Sturmian bounds for H₆⁵⁺ as a piece of the diamond lattice

Nuclei 1–6, each of charge 1, are fixed at (0,0,1), (1,1,0), (2,2,1), (3,3,0), (4,4,1) and (5,5,0), in units of 0.8/√3. An electron in ℝ³, at distances r₁, …, r₆ from them, has H = −½Δ − 1/r₁ − … − 1/r₆ in atomic units. We enclose its ground energy E.

Bounds are rounded outwards (lower ones down, upper ones up), and the ratios Mv/v up for E's lower bound and down for its upper one. Gaps and percentages of −E come from the printed bounds.

The point group C₂h makes the sites within {1,6}, {2,5} and {3,4} equivalent. The table gives the distances Rᵢⱼ, the potential of the other charges Zⱼ, and ⟨H⟩ (rounded up) in each nucleus's own 1s orbital. Distances, overlaps and matrices are shown rounded, but used unrounded.
site | to 1 | to 2 | to 3 | to 4 | to 5 | to 6 | Σ Zⱼ/Rᵢⱼ | 1s energy
1 | 0 | 0.8 | 1.31 | 2.01 | 2.61 | 3.30 | 3.20 | −3.07
2 | 0.8 | 0 | 0.8 | 1.31 | 2.01 | 2.61 | 4.14 | −3.57
3 | 1.31 | 0.8 | 0 | 0.8 | 1.31 | 2.01 | 4.53 | −3.83
Site 3 gives E ≤ −3.83, and merging all 6 units of charge gives E ≥ −18.

In the inner product of −½Δ + k²/2, k/rᵢ = Σₙ Pᵢₙ/n, where Pᵢₙ projects on the n² Sturmians of shell n about site i (hydrogen orbitals, all with exponent k). So H ≥ −k²/2 exactly when K = Σ ZᵢPᵢₙ/n is at most k (Birman–Schwinger). Past shell N, replacing 1/n by 1/(N+1) raises K and gives a lower bound on E, while replacing it by 0 gives an upper bound. As Σₙ Pᵢₙ = 1, either leaves a finite matrix.

For N = 1, K ≤ 3 + ½Σ ZᵢPᵢ₁, and that sum's nonzero eigenvalues are those of Mᵢⱼ = S(Rᵢⱼ)Zⱼ, with the overlap S(R) = (1+kR)e^(−kR). For a positive v, the top one lies between the least and greatest (Mv)ᵢ/vᵢ (Collatz–Wielandt). At k = 3.8, S(0.8) = 0.193, S(1.31) = 0.042, S(2.01) = 0.0041, S(2.61) = 0.00053 and the rest are under 0.0005. Here are M, with its columns summed over equivalent sites, and a v:
M | 1,6 | 2,5 | 3,4 | v | Mv/v
1 | 1.000 | 0.194 | 0.046 | 1 | 1.240
2 | 0.194 | 1.004 | 0.235 | 1 | 1.433
3 | 0.046 | 0.235 | 1.193 | 1 | 1.474
So K ≤ 3 + 1.474/2 ≤ 3.8, and E ≥ −7.22.
For the upper bound, K ≥ Σ ZᵢPᵢ₁. At k = 2.2, S(0.8) = 0.475, S(1.31) = 0.219, S(2.01) = 0.065, S(2.61) = 0.022 and S(3.30) = 0.0058. Here are M, with its columns summed over equivalent sites, and a v:
M | 1,6 | 2,5 | 3,4 | v | Mv/v
1 | 1.006 | 0.496 | 0.283 | 4 | 2.246
2 | 0.496 | 1.065 | 0.694 | 6 | 2.204
3 | 0.283 | 0.694 | 1.475 | 7 | 2.231
So K reaches 2.204 ≥ 2.2, and E ≤ −2.42.

More shells, with k tuned, give these bounds in interval arithmetic. Only functions invariant under C₂h are needed, as the ground state is positive.
N | functions | tail 6/(N+1) | lower | upper | gap/(−E) | time
1 | 3 | 3 | −6.91 | −2.44 | 94% | 10 ms
2 | 12 | 2 | −5.25 | −3.54 | 36% | 10 ms
3 | 30 | 3/2 | −4.91 | −4.22 | 14% | 10 ms
4 | 60 | 6/5 | −4.82 | −4.55 | 5.7% | 20 ms
6 | 168 | 6/7 | −4.774 | −4.724 | 1.1% | 30 ms
8 | 360 | 2/3 | −4.767 | −4.749 | 0.38% | 0.1 s
12 | 1092 | 6/13 | −4.7629 | −4.7580 | 0.10% | 1.0 s
14 | 1680 | 2/5 | −4.7623 | −4.7592 | 0.065% | 2.6 s
From N = 8 to 14 the gap falls like N^−3.1. The upper bound passes site 3's −3.83 by N = 3. An uncertified Ritz calculation in 294 Gaussians gives −4.7611.

A cut only misprices the weight beyond it. Here, uncertified, are the N = 14 trial state's weights ⟨Pᵢₙ⟩ in percent, the Gaussians' ⟨1/rᵢ⟩ = −∂E/∂Zᵢ, and the same derivative of the N = 2 lower bound.
site | n=1 | 2 | 3 | 4 | 5 | n>5 | ⟨1/rᵢ⟩ | at N=2
1 | 5.1 | 16.6 | 27.9 | 24.7 | 13.7 | 12.0 | 0.676 | 0.978
2 | 22.3 | 32.1 | 26.3 | 12.1 | 3.8 | 3.4 | 1.04 | 1.30
3 | 46.2 | 36.3 | 12.9 | 2.7 | 1.0 | 0.9 | 1.41 | 1.59
So ⟨−½Δ⟩ ≈ −4.761 + 2×0.676 + 2×1.04 + 2×1.41 ≈ 1.5. Cutting only some sites from 8 shells to 2 drops the lower bound from −4.767 to −5.046 for {1,6} (5.9% of −E), −4.869 for {2,5} (2.1%) and −4.795 for {3,4} (0.59%).

Changing the charge of {3,4}, at N = 8:
charge | E
0.25 | [−2.959, −2.940]
0.5 | [−3.493, −3.476]
0.75 | [−4.094, −4.078]
1 | [−4.767, −4.749]
1.25 | [−5.511, −5.488]
1.5 | [−6.325, −6.292]
E is concave in it, with slope −2⟨1/r₃⟩. So the chords from 1 to 0.75 and 1.25 prove 1.3 ≤ ⟨1/r₃⟩ ≤ 1.53.